Quantum bond vibrations in a C₂₀H₁₄ skeleton with two five-membered rings and two six-membered rings

In a Su–Schrieffer–Heeger model without Coulomb terms, 20 π electrons in all, each of spin ½, move on 20 carbon atoms, bonded along 1–2–3–4–5–6–7–8–9–10–11–12–7, 1–20–19–3, 4–18–8, 9–13–14–15–16–17–13. The one-electron matrix h has −t on each of the 23 bonds, and each t is the coordinate of its own untruncated oscillator, with the potential (t − 1)²/κ and the quantum ω. In units of an unstrained bond's hopping, κ = 0.6 and ω = 0.2. Enclose the ground energy E, counted from the free oscillators' zero-point energy.

Bounds are rounded outwards (lower ones down, upper ones up), and both terms of a bond's energy are rounded so as to lower it. The tables' gaps come from the printed numbers.

At t = 1, det(x + h) = (x² − x − 1)(x² + x − 1)²(x¹⁴ − x¹³ − 18x¹² + 17x¹¹ + 125x¹⁰ − 112x⁹ − 423x⁸ + 367x⁷ + 721x⁶ − 634x⁵ − 563x⁴ + 547x³ + 120x² − 183x + 35). The occupied Hückel levels are −2.455, −2.211, −2.009, −1.618, −1.374, −1.111, −0.860, −0.618, −0.618, −0.547, which before rounding give −26.844. A Lewis structure that doubles 1–2, 3–4, 5–6, 7–12, 8–18, 9–13, 10–11, 14–15, 16–17, 19–20, at t = 1.6, gives E ≤ −10·2.6 = −26.

At any geometry the electrons' energy is at least −tr|X|, with X = h − μ, and tr|X| ≤ tr(A + XA⁻¹X)/2 for every matrix A > 0. That is quadratic in the t's, so H lies above a set of softened harmonic oscillators. For μ = 0 and a diagonal A, each atom adds −A/2. A bond gains −ct², with c the mean of 1/A on its two atoms, and its ground energy is −c/(1 − κc) + (ω/2)(√(1 − κc) − 1).
A = 2.1, as in McClelland's bound, gives E ≥ −20·1.05 − 23(0.6667 + 0.0155) = −36.6906. Better, take A = 2 on the 14 atoms with two bonds and 2.4 on the six atoms with three bonds:
nine bonds of type 2–2: c = 1/2, 1 − κc = 7/10, energy −0.7143 − 0.0164
ten bonds of type 2–3: c = 11/24, 1 − κc = 29/40, energy −0.6322 − 0.0149
four bonds of type 3–3: c = 5/12, 1 − κc = 3/4, energy −0.5556 − 0.0134
So E ≥ −(14·2 + 6·2.4)/2 − 9·0.7307 − 10·0.6471 − 4·0.569 = −36.5233.

From above, relaxing the bonds to t = 1 + κp, with p the bond order, moves the levels to −3.27, −2.96, −2.72, −2.22, −1.86, −1.50, −1.20, −0.99, −0.95, −0.67, at an elastic cost of 4.940. From the unrounded levels, that determinant gives E ≤ −31.739, and mixing in states with one phonon and one electron–hole pair gives E ≤ −31.882 (50 ms). The unrounded levels' HOMO–LUMO gap goes from 0.243 to 0.398. The tables give upper minus lower bound relative to the upper bound's gain over Hückel, here 5.038. The choice A = |X|, with μ at the Fermi level, makes the inequality exact at one geometry. At the relaxed one its diagonal is 1.72, 1.69, 1.96, 2.11, 1.81, 1.80, 2.13, 2.11, 2.07, 1.76, 1.86, 1.72, 1.96, 1.71, 1.72, 1.72, 1.71, 1.71, 1.69, 1.72. The first two rows are worked above, and the last bound is a separate certificate with a full matrix A.
A | E ≥ | gap
a number | −36.6906 | 95%
by number of bonds | −36.5233 | 92%
|X| with every t ≈ 1.35 | no bound: the oscillators are unstable | undefined
|X| at the relaxed geometry | no bound: the oscillators are unstable | undefined
optimized (20 ms) | −32.573 | 14%

The optimized A leaves frequencies of 0.45 to 0.86 times ω. Against the determinant it loses 0.834, 16% of that in the potential's minimum and 84% in zero-point energy, while the phonon admixture gains 0.143. Uncertified:
bonds | Hückel p | relaxed t | mean t in the lower bound
1–2, 19–20 | 0.73 | 1.46 | 1.42
1–20 | 0.53 | 1.30 | 1.31
2–3, 3–19 | 0.51 | 1.30 | 1.30
3–4 | 0.51 | 1.32 | 1.28
4–5 | 0.55 | 1.31 | 1.31
4–18 | 0.52 | 1.31 | 1.35
5–6 | 0.75 | 1.47 | 1.45
6–7 | 0.51 | 1.29 | 1.30
7–8 | 0.50 | 1.29 | 1.30
7–12 | 0.61 | 1.39 | 1.34
8–9 | 0.44 | 1.24 | 1.27
8–18 | 0.66 | 1.42 | 1.37
9–10 | 0.52 | 1.30 | 1.34
9–13 | 0.57 | 1.37 | 1.30
10–11 | 0.72 | 1.45 | 1.40
11–12 | 0.59 | 1.34 | 1.38
13–14, 13–17 | 0.48 | 1.26 | 1.29
14–15, 16–17 | 0.76 | 1.49 | 1.43
15–16 | 0.49 | 1.25 | 1.30

one change | range of relaxed t | E ≥, relaxed A | E ≥, optimized A | E ≤ | gap
ω = 0.03 | as above | unstable | −31.904 | −31.764 | 2.8%
ω = 0.3 | as above | unstable | −32.906 | −31.940 | 19%
ω = 0.5 | as above | unstable | −33.510 | −32.040 | 28%
ω = 1 | as above | unstable | −34.823 | −32.233 | 48%
κ = 0.1 | 1.04 to 1.08 | −27.864 | −27.845 | −27.686 | 19%
κ = 0.2 | 1.08 to 1.16 | −28.873 | −28.815 | −28.526 | 17%
κ = 0.3 | 1.13 to 1.24 | −29.880 | −29.768 | −29.365 | 16%
κ = 1.2 | 1.45 to 2.02 | unstable | −38.094 | −36.947 | 11%
κ = 1.5 | 1.53 to 2.30 | unstable | −40.853 | −39.516 | 11%